Ground-space overlaps and the gap of a qutrit chain with a matrix-product ground state

On an infinite chain with the states |0⟩, |1⟩, |2⟩, Ω has amplitudes ⋯A(s₁)A(s₂)⋯, where
A(0) = [[1,−1], [2,−1]]
A(1) = [[1,1], [1,1]]
A(2) = [[1,1], [−1,−2]]
In H = Σhᵢ, each h projects 2 adjacent sites on the kernel of their density matrix in Ω. Bound the bulk gap Δ.

All bounds are rounded outwards (lower ones down, upper ones up). Percentages come from the printed bounds.

The entries of A(s₁)A(s₂) give the 2-site states that occur in Ω:
(1,1): −|00⟩ + 2|02⟩ + 3|10⟩ + 2|11⟩ + 3|20⟩ + 2|21⟩
(1,2): 3|02⟩ − 2|10⟩ + 2|11⟩ − |12⟩ − 2|20⟩ + 2|21⟩ − |22⟩
(2,1): |01⟩ + 3|02⟩ + 3|10⟩ + 2|11⟩ − 5|20⟩ − 3|21⟩ + |22⟩
(2,2): −|00⟩ + |01⟩ + 4|02⟩ − 2|10⟩ + 2|11⟩ − |12⟩ + 3|20⟩ − 3|21⟩ + 3|22⟩
They span 4 of 9 dimensions. Products of length 2 span all 2×2 matrices and 3 sites have exactly 4 zero-energy states. So on any longer stretch those differ only by their end indices, and Ω is the infinite chain's only one.

Lower bounds. Let εₘ be the least nonzero level of m consecutive terms with open ends. Terms more than 1 apart commute, so their products are ≥ 0, and ‖h‖ ≤ 1. Squaring the block and adding its translates, as Knabe did, then gives Δ ≥ (mεₘ − 1)/(m − 1), which no length below makes positive. Gosset and Mozgunov's weights j(m + 1 − j) on the terms give (35/32)(ε₅ − 1/7) at m = 5. A semidefinite program also finds a γ for which H² − γH splits into positive m-term pieces and positive distant products, so Δ ≥ γ.
m | largest matrix | εₘ ≥ | Gosset–Mozgunov | unknowns in the program | γ | seconds
2 | 27 | 0.3166 | none | 15 | fails (≈ −0.30) | 0.02
3 | 81 | 0.2496 | none | 276 | 0.0893 | 0.2
4 | 243 | 0.2172 | 0.0204 | 3003 | 0.14312 | 9
5 | 729 | 0.1974 | 0.0596 | – | not run | 0.4

The transfer map E(X) = ΣA(s)XA(s)ᵀ is [[3,1,1,3], [2,−2,−2,0], [2,−2,−2,0], [6,1,1,6]] on X₁₁,X₁₂,X₂₁,X₂₂. From x(x³ − 5x² − 40x + 12) = 0 its top eigenvalue is λ = 9.204, with left eigenvector L = [[1,0.1466], [0.1466,0.9363]] and right R = [[1,0.1515], [0.1515,1.967]]. The next in modulus is −4.49, so the correlation length is 1.39.

Inner products of n-site ground states are entries of Eⁿ:
E²: [[31,2,2,27], [−2,10,10,6], [−2,10,10,6], [58,8,8,54]]
E³: [[263,50,50,255], [70,−36,−36,30], [70,−36,−36,30], [530,80,80,498]]
E⁴: [[2519,318,318,2319], [246,244,244,390], [246,244,244,390], [4898,708,708,4578]]
E⁵: [[22743,3566,3566,21471], [4054,−340,−340,3078], [4054,−340,−340,3078], [44994,6644,6644,42162]]
They fix δ = ‖G_XY G_YZ − G_XYZ‖, where G projects on the zero-energy states of adjacent stretches X, Y, Z. Following Fannes, Nachtergaele and Werner, cover the chain by blocks XY of m terms, s = |X| = |Z| sites apart. Each is at least εₘ(1 − G), and those projectors add up to an operator with gap at least 1 − 2δ. Averaging over the s placements gives Δ ≥ (s/m)εₘ(1 − 2δ):
2+1+2 sites: δ ≤ 0.676, no bound
2+2+2 sites: δ ≤ 0.269, Δ ≥ (2/3)·0.2496·0.462 ≥ 0.0768
3+2+3 sites: δ ≤ 0.262, Δ ≥ (3/4)·0.2172·0.476 ≥ 0.0775
3+3+3 sites: δ ≤ 0.131, Δ ≥ (3/5)·0.1974·0.738 ≥ 0.0874
Nachtergaele's martingale method instead sorts an excitation by the leftmost site Z at which it leaves the ground space. If YZ has n sites and m terms, X is infinite and δ√n < 1, then Δ ≥ εₘ(1 − δ√n)²/m:
∞+2+1 sites: δ ≤ 0.264, δ√3 ≤ 0.458, Δ ≥ 0.3166·0.542²/2 ≥ 0.0465
∞+3+1 sites: δ ≤ 0.134, δ√4 ≤ 0.268, Δ ≥ 0.2496·0.732²/3 ≥ 0.0445
∞+4+1 sites: δ ≤ 0.0639, δ√5 ≤ 0.143, Δ ≥ 0.2172·0.857²/4 ≥ 0.0398
∞+5+1 sites: δ ≤ 0.0315, δ√6 ≤ 0.078, Δ ≥ 0.1974·0.922²/5 ≥ 0.0335

One site has density matrix [[0.328,−0.0342,0.0321], [−0.0342,0.274,−0.0785], [0.0321,−0.0785,0.398]]. A single mode Σₓe^(ikx)(Oₓ − ⟨O⟩)Ω is orthogonal to Ω, so Δ is at most its energy f/S, where f and S are the Fourier sums over all x of ⟨O₀†HOₓ⟩ and of the connected Cₓ = ⟨O₀†Oₓ⟩. Cₓ and S come from unrounded values:
O | ⟨O⟩ | C₀, C₁, C₂ | f | k | S | Δ ≤
|0⟩⟨0| | 0.328 | 0.220, −0.0958, 0.0464 | 0.134 + 0.00270 cos k | π | 0.594 | 0.222
|0⟩⟨1| | −0.0342 | 0.273, −0.00464, −0.000529 | 0.285 − 0.0174 cos k | 0 | 0.263 | 1.02
|0⟩⟨2| | 0.0321 | 0.396, 0.00521, 0.0101 | 0.672 + 0.0402 cos k | π | 0.425 | 1.49
|1⟩⟨0| | −0.0342 | 0.327, −0.00464, −0.000529 | 0.471 − 0.0133 cos k | π/2 | 0.328 | 1.44
|1⟩⟨1| | 0.274 | 0.199, 0.0439, −0.0170 | 0.215 + 0.165 cos k | 2π/3 | 0.189 | 0.702
|1⟩⟨2| | −0.0785 | 0.391, 0.00211, −0.00426 | 0.508 + 0.0414 cos k | 2π/3 | 0.398 | 1.23
|2⟩⟨0| | 0.0321 | 0.327, 0.00521, 0.0101 | 0.557 + 0.0291 cos k | π | 0.355 | 1.49
|2⟩⟨1| | −0.0785 | 0.268, 0.00211, −0.00426 | 0.250 + 0.000279 cos k | 2π/3 | 0.275 | 0.909
|2⟩⟨2| | 0.398 | 0.239, −0.0821, 0.0441 | 0.162 + 0.0103 cos k | π | 0.576 | 0.264
Optimizing a plane wave of one tensor that replaces the A's on 1, 2, 3, 4, 5 sites (8, 24, 72, 216, 648 parameters, 2 s) gives Δ ≤ 0.163, 0.14343, 0.14330, 0.14329, 0.14329 at k = π.

So 0.14312 ≤ Δ ≤ 0.14329, a width of 0.12% of the upper bound. Overlapping blocks reach 61% of the upper bound, and the martingale method 32%.